Casimir bounds for Cr₁₆ as a trivalent cage of 2 triangles, 2 quadrilaterals, 2 pentagons and 4 hexagons

All 16 sites are Cr³⁺ (s = 3/2). H = Σ J Sᵢ·Sⱼ over 24 bonds (model values, cm⁻¹):
J = 20 on 1–2, 1–12, 2–8, 5–6, 5–13, 6–7, 7–8, 12–13
J = 10 on 7–15, 8–9, 9–10, 9–11, 10–11, 10–16, 11–12, 13–14, 14–15, 14–16, 15–16
J = 8 on 1–4, 2–3, 3–4, 3–6, 4–5
Bound E₀, the lowest of its 4.3×10⁹ energies, by splitting H into solvable pieces.

Bounds, including those in the coupled state's steps, are rounded outwards (lower ones down, upper ones up). Gaps, the slack and its shares come from the printed numbers.

If H is a sum of pieces, E₀ is at least the sum of their lowest eigenvalues. S(A) sums the spins on the sites A, so S(A)² = Σ s(s+1) + 2Σ Sᵢ·Sⱼ. Two such spins of sizes a and b, coupled to c (written a ⊗ b → c), have S(A)·S(B) = [c(c+1) − a(a+1) − b(b+1)]/2. Images are under the 4 symmetries generated by (1 2)(3 4)(5 6)(7 13)(8 12)(9 11)(14 15) and (1 5)(2 6)(7 8)(9 15)(10 16)(11 14)(12 13).

Minimizing each bond, E₀ ≥ −8×20×(3/2)×(3/2 + 1) − 5×8×(3/2)×(3/2 + 1) − 11×10×(3/2)×(3/2 + 1) = −1162.5. That would need S₁·S(2,4,12) = −3×3.75 = −11.25, below its minimum −8.25.

A star is a site with some of its neighbours. A linear program shares the couplings among stars:
  8 S₁·S(2,4,12) ≥ −8×(3/2)×(9/2 + 1) = −66; likewise S₂·S(1,3,8), S₅·S(4,6,13) and S₆·S(3,5,7)
  10 S₇·S(6,8,15) ≥ −10×(3/2)×(9/2 + 1) = −82.5; likewise S₈·S(2,7,9), S₁₂·S(1,11,13) and S₁₃·S(5,12,14)
  5 S₁₀·S(9,11,16) ≥ −5×(3/2)×(9/2 + 1) = −41.25; likewise S₁₆·S(10,14,15)
  2 S₁·S(2,12) ≥ −2×(3/2)×(3 + 1) = −12; likewise S₂·S(1,8), S₅·S(6,13) and S₆·S(5,7)
  5 S₉·S(10,11) ≥ −5×(3/2)×(3 + 1) = −30; likewise S₁₁·S(9,10), S₁₄·S(15,16) and S₁₅·S(14,16)
  8 S₃·S₄ ≥ −8×(3/2)×(3/2 + 1) = −30
Pairs in several pieces get their full J: 2×8 + 2×2 = 20 on 1–2; 10 + 8 + 2 = 20 on 1–12; 2×10 = 20 on 7–8; 2×5 = 10 on 9–10, 9–11, 10–16 (and pairs equivalent by symmetry). So E₀ ≥ −4×66 − 4×82.5 − 2×41.25 − 4×12 − 4×30 − 30 = −874.5. No weights do better: ⟨Sᵢ·Sⱼ⟩ = −2.25 on 1–2, 1–4, 2–3, 3–6, 4–5, 5–6, 7–8, 7–15, 8–9, 9–10, 10–11, 11–12, 12–13, 13–14, 14–16, 15–16; −3.75 on 1–12, 2–8, 3–4, 5–13, 6–7, 9–11, 10–16, 14–15 obeys all such inequalities at this energy. But it makes S(9,10,11)² = 11.25 + 2×(−2×2.25 − 3.75) = −5.25, below its minimum 0.75.

Adding triangles:
  6 S₁·S(2,4,12) ≥ −6×(3/2)×(9/2 + 1) = −49.5; likewise S₂·S(1,3,8), S₅·S(4,6,13) and S₆·S(3,5,7)
  10 S₇·S(6,8,15) ≥ −10×(3/2)×(9/2 + 1) = −82.5; likewise S₈·S(2,7,9), S₁₂·S(1,11,13) and S₁₃·S(5,12,14)
  4 S₁·S(2,12) ≥ −4×(3/2)×(3 + 1) = −24; likewise S₂·S(1,8), S₅·S(6,13) and S₆·S(5,7)
  2 S₃·S(2,4) ≥ −2×(3/2)×(3 + 1) = −12; likewise S₃·S(4,6), S₄·S(1,3) and S₄·S(3,5)
  5 S(9,10,11)² ≥ 5×(1/2)×(3/2) = 3.75; likewise S(14,15,16)²
  10 S₁₀·S₁₆ ≥ −10×(3/2)×(3/2 + 1) = −37.5
Pairs in several pieces get their full J: 2×6 + 2×4 = 20 on 1–2; 6 + 2 = 8 on 1–4; 10 + 6 + 4 = 20 on 1–12; 4×2 = 8 on 3–4; 2×10 = 20 on 7–8 (and pairs equivalent by symmetry). Subtract the squares' s(s+1) terms, 30×3.75 = 112.5. So E₀ ≥ −4×49.5 − 4×82.5 − 4×24 − 4×12 + 2×3.75 − 37.5 − 112.5 = −814.5. Bicliques such as S(1,3)·S(2,4) gain nothing.

Any state's mean energy bounds E₀ from above. A collinear state with 2, 3, 5, 7, 9, 10, 12, 14 down frustrates 1–4, 2–3, 9–10, 15–16 and gives −8×45 − 9×22.5 − 3×18 + 2×18 + 2×22.5 = −535.5. In a coupled state Sᵢ acts as gᵢS(A) (projection theorem), with g = 1 at first. Joining A to B adds the energy K times the product S(A)·S(B), where K = Σ J gᵢgⱼ over the bonds between them:
  Align S(1,11,13) to 9/2: g = 1/3.
  Align S(2,7) to 3: g = 1/2.
  Align S(9,16) to 3: g = 1/2.
  S(9,16) with S₁₀, 3 ⊗ 3/2 → 3/2: product (3.75 − 12 − 3.75)/2 = −6, K = 2×10×(1/2) = 10, energy −60; g scales by (12 − 6)/3.75 = 8/5 and −3/5.
  S(2,7) with S(9,10,16), 3 ⊗ 3/2 → 9/2: product (24.75 − 12 − 3.75)/2 = 4.5, K = 0, energy 0; g scales by (12 + 4.5)/24.75 = 2/3 and 1/3.
  S(1,11,13) with S₁₂, 9/2 ⊗ 3/2 → 3: product (12 − 24.75 − 3.75)/2 = −8.25, K = 2×20×(1/3) + 10×(1/3) = 50/3, energy −137.5; g scales by (24.75 − 8.25)/12 = 11/8 and −3/8.
  S₃ with S₄, 3/2 ⊗ 3/2 → 0: product (0 − 3.75 − 3.75)/2 = −3.75, K = 8, energy −30.
  S(1,11,12,13) with S₆, 3 ⊗ 3/2 → 9/2: product (24.75 − 12 − 3.75)/2 = 4.5, K = 0, energy 0; g scales by (12 + 4.5)/24.75 = 2/3 and 1/3.
  S(1,6,11,12,13) with S₅, 9/2 ⊗ 3/2 → 3: product (12 − 24.75 − 3.75)/2 = −8.25, K = 20×(1/3) + 20×(11/36) = 115/9, energy −1265/12; g scales by (24.75 − 8.25)/12 = 11/8 and −3/8.
  S(2,7,9,10,16) with S₈, 9/2 ⊗ 3/2 → 3: product (12 − 24.75 − 3.75)/2 = −8.25, K = 2×20×(1/3) + 10×(4/15) = 16, energy −132; g scales by (24.75 − 8.25)/12 = 11/8 and −3/8.
  S(2,7,8,9,10,16) with S₁₄, 3 ⊗ 3/2 → 9/2: product (24.75 − 12 − 3.75)/2 = 4.5, K = 10×(11/30) = 11/3, energy 16.5; g scales by (12 + 4.5)/24.75 = 2/3 and 1/3.
  S(1,5,6,11,12,13) with S(2,7,8,9,10,14,16), 3 ⊗ 9/2 → 3/2: product (3.75 − 12 − 24.75)/2 = −16.5, K = 20×(11/36)×(121/288) + 20×(11/36)×(11/24) + 10×(11/45)×(121/288) + 10×(−11/60)×(121/288) + 10×(1/3)×(121/288) > 7.0256, energy < −115.92; g scales by (12 − 16.5)/3.75 = −6/5 and 11/5.
  S(1,2,5…14,16) with S₁₅, 3/2 ⊗ 3/2 → 0: product (0 − 3.75 − 3.75)/2 = −3.75, K = 10×(121/180) + 10×(11/15) + 10×(121/225) = 583/30, energy −72.875.
So E₀ ≤ −60 − 137.5 − 30 − 1265/12 − 132 + 16.5 − 115.92 − 72.875 < −637.21, with S = 0.

method | certified E₀ | relative gap to −704.76
24 bonds | ≥ −1162.50 | 65%
+ 64 stars | ≥ −874.50 | 24%
+ 2 triangles | ≥ −814.50 | 16%
+ 2 bicliques | ≥ −814.50 | 16%
+ mixtures of S(A)², S(B)², S(A)·S(B) on pairs, ≤ 6 connected sites, stars or bicliques (0.5 s) | ≥ −789.09 | 12%
SDP, ⟨O†O⟩ ≥ 0 for O linear in the spins (36 moments, <0.1 s) | ≥ −954.73 | 35%
SDP, O quadratic (1920 moments, 4 s) | ≥ −720.63 | 2.3%
collinear | ≤ −535.50 | 24%
coupled | ≤ −637.21 | 9.6%
matrix-product state (80 multiplets kept, S = 0, 2 s) | ≤ −704.76 | 0

Uncertified ⟨Sᵢ·Sⱼ⟩, averaged over images, in the matrix-product state (coupled state in brackets): −2.85 (−2.43) on 1–2, −1.25 (0.00) on 1–4, −2.58 (−2.58) on 1–12, −3.37 (−3.75) on 3–4, −2.55 (−2.75) on 7–8, −2.42 (−2.45) on 7–15, −1.14 (−0.52) on 9–10, −2.14 (−2.22) on 9–11, −3.05 (−3.00) on 10–16. The last split's slack, −704.76 + 814.5 = 109.74, divides among its pieces by how far their means in that state (from unrounded correlations) exceed their minima:
piece | mean | minimum | share with images
6 S₁·S(2,4,12) | −40.0 | −49.5 | 35%
10 S₇·S(6,8,15) | −75.4 | −82.5 | 26%
5 S(9,10,11)² | 12.0 | 3.75 | 15%
2 S₃·S(2,4) | −9.2 | −12 | 10%
4 S₁·S(2,12) | −21.7 | −24 | 8%
10 S₁₀·S₁₆ | −30.5 | −37.5 | 6%